From D towards DQG, one inequality at a time: oxirene (C₂H₂O) with C–O at 1.6 Å, (8e, 8o)

The model geometry is planar C2v, with these bond lengths in Å: C1–C2 1.27; each C–O 1.48; C1–H1, C2–H2 1.08. Angle: H1–C1–C2 162°. From there C1–O and C2–O are set to 1.6 Å, with the other exactly given coordinates fixed. H is the Coulomb Hamiltonian of 8 electrons in the 8 natural orbitals of a ¹A₁ CASSCF/cc-pVDZ solution, with 7 inner orbitals (4 a₁, 1 b₁, 2 b₂) kept full. This finite model is defined by its integrals in double precision, and its lower bounds say nothing about the continuum.

Orbitals (C2v labels; main atomic weights):
1 (a₁): σ(C1–C2); C 2p 60%, C 2s 34%
2 (b₂): mixed; O 2p 74%, C 2p 21%
3 (a₁): σ(C–O); O 2p 50%, C 2p 49%
4 (b₁): π(C1–C2); C 2p 99%
5 (a₂): π*(C1–C2); C 2p 99%
6 (b₂): σ*(C–O); C 2p 62%, O 2p 25%
7 (a₁): σ*(C–O); O 2p 44%, C 2p 39%
8 (b₂): σ*(C1–C2); C 2s 60%, C 2p 34%

The determinant Φ with occupations |22220000⟩ lies at −151.5774 hartree. E is H's lowest singlet eigenvalue, in millihartree (mEh) from there, and −E will be called the correlation energy. Starting from the D lower bound, how much does each short violated inequality of type Q or G buy?

Energy bounds are rounded outwards (lower ones down, upper ones up). The gaps and percentages that follow come from the printed numbers.

⟨H⟩ is linear in the one- and two-electron density matrices (the moments), so its minimum under conditions that every state obeys is a lower bound, here certified in interval arithmetic. The minimizing moments are called the optimum. With annihilators a, occupations n = a†a and their total N, ⟨B†B⟩ ≥ 0 for any linear combination B of monomials aa (D), a†a† (Q) or a†a (G). The moments are spin-invariant, and obey the sum rules ⟨X(N − 8)⟩ = ⟨XS_z⟩ = 0 for X = 1 or a†a.

Full CI (480 ¹A₁ functions) gives a state Ψ with the leading weights |22220000⟩ 0.897, |22202000⟩ 0.025, |21120110⟩ 0.022, |22020020⟩ 0.012, |20220200⟩ 0.011, |12211001⟩ 0.0076 and occupations 1.982, 1.944, 1.934, 1.924, 0.075, 0.063, 0.058, 0.020. Ψ proves E ≤ −156.04 and is numerically exact, so a lower bound's gap to that is its own slack. D gives E ≥ −4813.4, a gap of 2985% of the correlation energy, and DQG gives E ≥ −172.90 (11%, in 0.2 s). Each step below finds a few monomials that expose a violation in the last optimum, imposes the condition on all their combinations (a small block of its matrix), and minimizes again. Progress is given as a share of the way from D to DQG. Moments are uncertified, and those of the D optimum include the occupations 3.851, 3.277, 0.148, 0.000, 0.000, 0.707, 0.001, 0.016.

Step 1. The optimum violates G on orbitals 1 [σ(C1–C2)] and 2 [mixed]. For B = a†₁↑a₂↓, B†B = (1−n₁↑)n₂↓ = n₂↓ − n₁↑n₂↓ has the mean 0.008 in Ψ, but −4.680 in that optimum. Then E ≥ −4778.1, up by 35.3, and 0.8% of the way.

Step 2. The optimum violates G on orbitals 1 [σ(C1–C2)] and 3 [σ(C–O)]. For B = a†₁↑a₃↓, B†B = (1−n₁↑)n₃↓ = n₃↓ − n₁↑n₃↓ has the mean 0.007 in Ψ, but −3.008 in that optimum. Then E ≥ −3645.0, up by 1133.1, and 25% of the way.

Step 3. The optimum violates G on orbitals 1 [σ(C1–C2)], 3 [σ(C–O)] and 7 [σ*(C–O)]. Take B₁ = a†₃↓a₇↓ and B₂ = a†₁↑a₃↑.
rounded mean of | Ψ | after step 2
B₁†B₁ = (1−n₃↓)n₇↓ = n₇↓ − n₃↓n₇↓ | 0.024 | −0.437
B₂†B₂ = (1−n₁↑)n₃↑ = n₃↑ − n₁↑n₃↑ | 0.008 | −0.740
B₁†B₂ = a†₇↓a₃↓a†₁↑a₃↑ = a†₁↑a†₇↓a₃↓a₃↑ | 0.000 | 2.171
The last column's −0.740 for B₂ is already impossible, and the cross term makes it worse. For B = B₁ − B₂, ⟨B†B⟩ = −0.437 − 0.740 − 2×2.171 = −5.519, against 0.032 in Ψ. Then E ≥ −3239.4, up by 405.6, and 34% of the way.

Step 4. The optimum violates G on orbitals 1 [σ(C1–C2)] and 7 [σ*(C–O)]. For B = a†₁↑a₇↓, B†B = (1−n₁↑)n₇↓ = n₇↓ − n₁↑n₇↓ has the mean 0.001 in Ψ, but −0.873 in that optimum. Then E ≥ −3082.8, up by 156.6, and 37% of the way.

Step 5. The optimum violates G on orbitals 1 [σ(C1–C2)], 2 [mixed] and 3 [σ(C–O)]. Take B₁ = a†₁↑a₂↑ and B₂ = a†₃↑a₂↑.
rounded mean of | Ψ | after step 4
B₁†B₁ = (1−n₁↑)n₂↑ = n₂↑ − n₁↑n₂↑ | 0.009 | −0.173
B₂†B₂ = n₂↑(1−n₃↑) = n₂↑ − n₂↑n₃↑ | 0.029 | −0.492
B₁†B₂ = −n₂↑a†₃↑a₁↑ | 0.000 | −1.348
The last column's −0.492 for B₂ is already impossible, and the cross term makes it worse. For B = B₁ + B₂, ⟨B†B⟩ = −0.173 − 0.492 − 2×1.348 = −3.361, against 0.038 in Ψ. Then E ≥ −2885.1, up by 197.7, and 42% of the way.

Step 6. The optimum violates G on orbitals 3 [σ(C–O)] and 4 [π(C1–C2)]. For B = a†₃↑a₄↓, B†B = (1−n₃↑)n₄↓ = n₄↓ − n₃↑n₄↓ has the mean 0.029 in Ψ, but −1.241 in that optimum. Then E ≥ −2849.2, up by 35.9, and 42% of the way.

Step 7. The optimum violates G on orbitals 2 [mixed] and 4 [π(C1–C2)]. For B = a†₂↑a₄↓, B†B = (1−n₂↑)n₄↓ = n₄↓ − n₂↑n₄↓ has the mean 0.026 in Ψ, but −0.623 in that optimum. Then E ≥ −2795.9, up by 53.3, and 43% of the way.

Step 8. The optimum violates Q on orbitals 1 [σ(C1–C2)] and 3 [σ(C–O)]. Take B₁ = a†₁↑a†₃↓ and B₂ = a†₁↑a†₁↓.
rounded mean of | Ψ | after step 7
B₁†B₁ = (1−n₁↑)(1−n₃↓) = 1 − n₁↑ − n₃↓ + n₁↑n₃↓ | 0.002 | −0.035
B₂†B₂ = (1−n₁↑)(1−n₁↓) = 1 − n₁↑ − n₁↓ + n₁↑n₁↓ | 0.003 | −0.085
B₁†B₂ = −(1 − n₁↑)a†₁↓a₃↓ | 0.001 | −0.679
The last column's −0.085 for B₂ is already impossible, and the cross term makes it worse. For B = B₁ + B₂, ⟨B†B⟩ = −0.035 − 0.085 − 2×0.679 = −1.478, against 0.007 in Ψ. Then E ≥ −2639.4, up by 156.5, and 47% of the way.

Step 9. The optimum violates G on orbitals 1 [σ(C1–C2)] and 3 [σ(C–O)]. Take B₁ = a†₁↑a₃↓ and B₂ = a†₃↑a₁↓.
rounded mean of | Ψ | after step 8
B₁†B₁ = (1−n₁↑)n₃↓ = n₃↓ − n₁↑n₃↓ | 0.007 | 0.000
B₂†B₂ = n₁↓(1−n₃↑) = n₁↓ − n₁↓n₃↑ | 0.031 | −0.017
B₁†B₂ = a†₃↓a₁↑a†₃↑a₁↓ = −a†₃↑a†₃↓a₁↓a₁↑ | −0.002 | 1.021
The last column's −0.017 for B₂ is already impossible, and the cross term makes it worse. For B = B₁ − B₂, ⟨B†B⟩ = 0.000 − 0.017 − 2×1.021 = −2.059, against 0.042 in Ψ. Then E ≥ −2547.0, up by 92.4, and 49% of the way.

Step 10. The optimum violates G on orbitals 1 [σ(C1–C2)], 3 [σ(C–O)] and 4 [π(C1–C2)]. Take B₁ = a†₁↑a₄↑ and B₂ = a†₃↑a₄↑.
rounded mean of | Ψ | after step 9
B₁†B₁ = (1−n₁↑)n₄↑ = n₄↑ − n₁↑n₄↑ | 0.008 | 0.047
B₂†B₂ = (1−n₃↑)n₄↑ = n₄↑ − n₃↑n₄↑ | 0.030 | −0.184
B₁†B₂ = −n₄↑a†₃↑a₁↑ | 0.000 | 0.726
The last column's −0.184 for B₂ is already impossible, and the cross term makes it worse. For B = B₁ − B₂, ⟨B†B⟩ = 0.047 − 0.184 − 2×0.726 = −1.589, against 0.038 in Ψ. Then E ≥ −2509.8, up by 37.2, and 50% of the way.

Some later steps, taken in the same way:
step | type | the block's lowest eigenvalue | E ≥ | of the way | gap over −E
15 | G | −0.78 | −2254.3 | 55% | 1345%
20 | G | −0.47 | −1978.1 | 61% | 1168%
30 | Q | −0.31 | −1717.9 | 67% | 1001%
40 | Q | −0.28 | −1607.5 | 69% | 930%

At step 10, withdrawing the block of step 1, 2, 3, 4, 5, 6, 7, 8, 9 or 10 would cost 58.6, under 0.1, 116.4, 20.5, 29.3, 105.2, 147.5, 250.4, 95.4 or 37.2 mEh. After step 40, the whole matrices still have an eigenvalue of −0.58 in Q and −2.0 in G.